Temple's bound for an excited level of HeH₇⁸⁺ as a centred heptagon

Nucleus 1 (charge 2) is at (0,0,0); nuclei 2–8 (charge 1) are at height z = 0, 2 from the z axis, at azimuths 0°, 360/7°, …, 2160/7°. They are held fixed. An electron in ℝ³, at distances r₁, …, r₈ from them, has H = −½Δ − 2/r₁ − 1/r₂ − … − 1/r₈ in atomic units. We enclose the lowest level E that transforms like z under D₇h, about the centroid, from a trial function's mean ⟨H⟩ and variance σ².

Bounds are rounded outwards (lower ones down, upper ones up), and gaps come from the printed numbers. Each basis's ⟨H⟩ and Eckart's numerator are rounded up, and ρ and Eckart's denominator down.

The point group D₇h makes the sites within {2–8} equivalent. The distances, which the sums use unrounded, are
site | to 1 | to 2 | to 3 | to 4 | to 5 | to 6 | to 7 | to 8 | others' charge/distance, summed
1 | 0 | 2 | 2 | 2 | 2 | 2 | 2 | 2 | 3.50
2 | 2 | 0 | 1.74 | 3.13 | 3.90 | 3.90 | 3.13 | 1.74 | 3.30

All trial functions below have E's symmetry. If ρ is at most the next level of that symmetry, then ⟨(H−E)(H−ρ)⟩ ≥ 0, so E ≥ ⟨H⟩ − σ²/(ρ − ⟨H⟩) once ⟨H⟩ < ρ. Birman–Schwinger with N Sturmian shells on each of the 8 sites and a bounded tail certifies these floors under the first three such levels:
N | lowest | second | third | time
2 | −5.57 | −5.08 | −4.51 | 9 ms
4 | −3.53 | −2.64 | −2.25 | 9 ms
6 | −3.41 | −2.28 | −1.97 | 10 ms
8 | −3.41 | −2.25 | −1.94 | 20 ms
12 | −3.40 | −2.25 | −1.94 | 60 ms
20 | −3.399 | −2.241 | −1.935 | 1.2 s
So take ρ = −2.25.

Now give each site Gaussians with exponents 0.025×2.5ʲ, j = 0–16 for p, 0–7 for d and 2–5 for f, and keep their combinations of that symmetry; the interval integrals take 7.3 s. Temple uses the Ritz vector, and Lehmann's bound is Temple's maximized over the basis, which grows in j or in angular momentum, whichever gives the smaller σ². The split is the percentage of σ² within 0.08 of a site, from 0.08 to 0.8, and beyond 0.8 (uncertified).
basis | size | ⟨H⟩ | σ² ≤ | split | Temple | Lehmann | its gap/(−E)
p, j≤4 | 10 | −3.3852 | 0.103 | 1/62/37 | −3.476 | −3.433 | 1.4%
p, j≤6 | 14 | −3.3900 | 0.0419 | 3/28/69 | −3.427 | −3.419 | 0.85%
pd, j≤6 | 21 | −3.39728 | 0.0172 | 8/40/52 | −3.4123 | −3.4062 | 0.26%
pdf, j≤6 | 33 | −3.39873 | 0.00795 | 17/79/4 | −3.4057 | −3.4033 | 0.13%
pdf, j≤8 | 38 | −3.398805 | 0.000863 | 49/25/26 | −3.39956 | −3.39947 | 0.020%
pdf, j≤11 | 44 | −3.398806 | 0.000359 | 7/29/64 | −3.39912 | −3.39902 | 0.0063%
pdf, j≤16 | 54 | −3.398806 | 0.000360 | 7/30/63 | −3.39912 | −3.39901 | 0.0060%
In the last row Temple's bound is 0.000360/1.15 ≈ 0.00031 under ⟨H⟩, and doesn't beat the Sturmian floor −3.399.

Raising the top exponent from 6.1 to 38 divides σ² by 9.2 and lifts Temple's bound by 0.0061, while the unrounded ⟨H⟩ moves by 7×10⁻⁵. In the row p, j≤4, Lehmann's vector cuts Temple's error, measured from −3.398806, 2.3-fold although only 69% of it is the wanted state; 30% is the last row's second Ritz state, at −2.24.

Leaving out some of the 54 functions moves the two unrounded bounds as follows:
left out | ⟨H⟩ rises by | Lehmann falls by
j>8 | 6.9×10⁻⁷ | 0.00046
exponents up to 0.0625 | 3.7×10⁻⁶ | 1.1×10⁻⁵
d | 0.00068 | 0.0033
f | 0.0015 | 0.0045
those on {1} | 0.071 | 0.0097
those on {2–8} | 0.0042 | 0.011

The second level's floor from N = 2, −5.08, is under E itself and can't serve as ρ. With ρ = −2.64 from N = 4, Temple's last gap would be 0.00047 in place of 0.00031. Lehmann's method with two levels under ρ = −1.94 gives E ≥ −3.39897. Its floor for the second level of this symmetry, with the second Ritz value, puts that level in [−2.2410, −2.2398], which is [1.1578, 1.1592] above E. By Eckart's inequality, at most (⟨H⟩ − E)/(ρ − E) ≤ 0.00017/1.14 ≤ 0.00015 of the last Ritz vector's squared norm lies outside the true state. Altogether −3.39897 ≤ E ≤ −3.398806.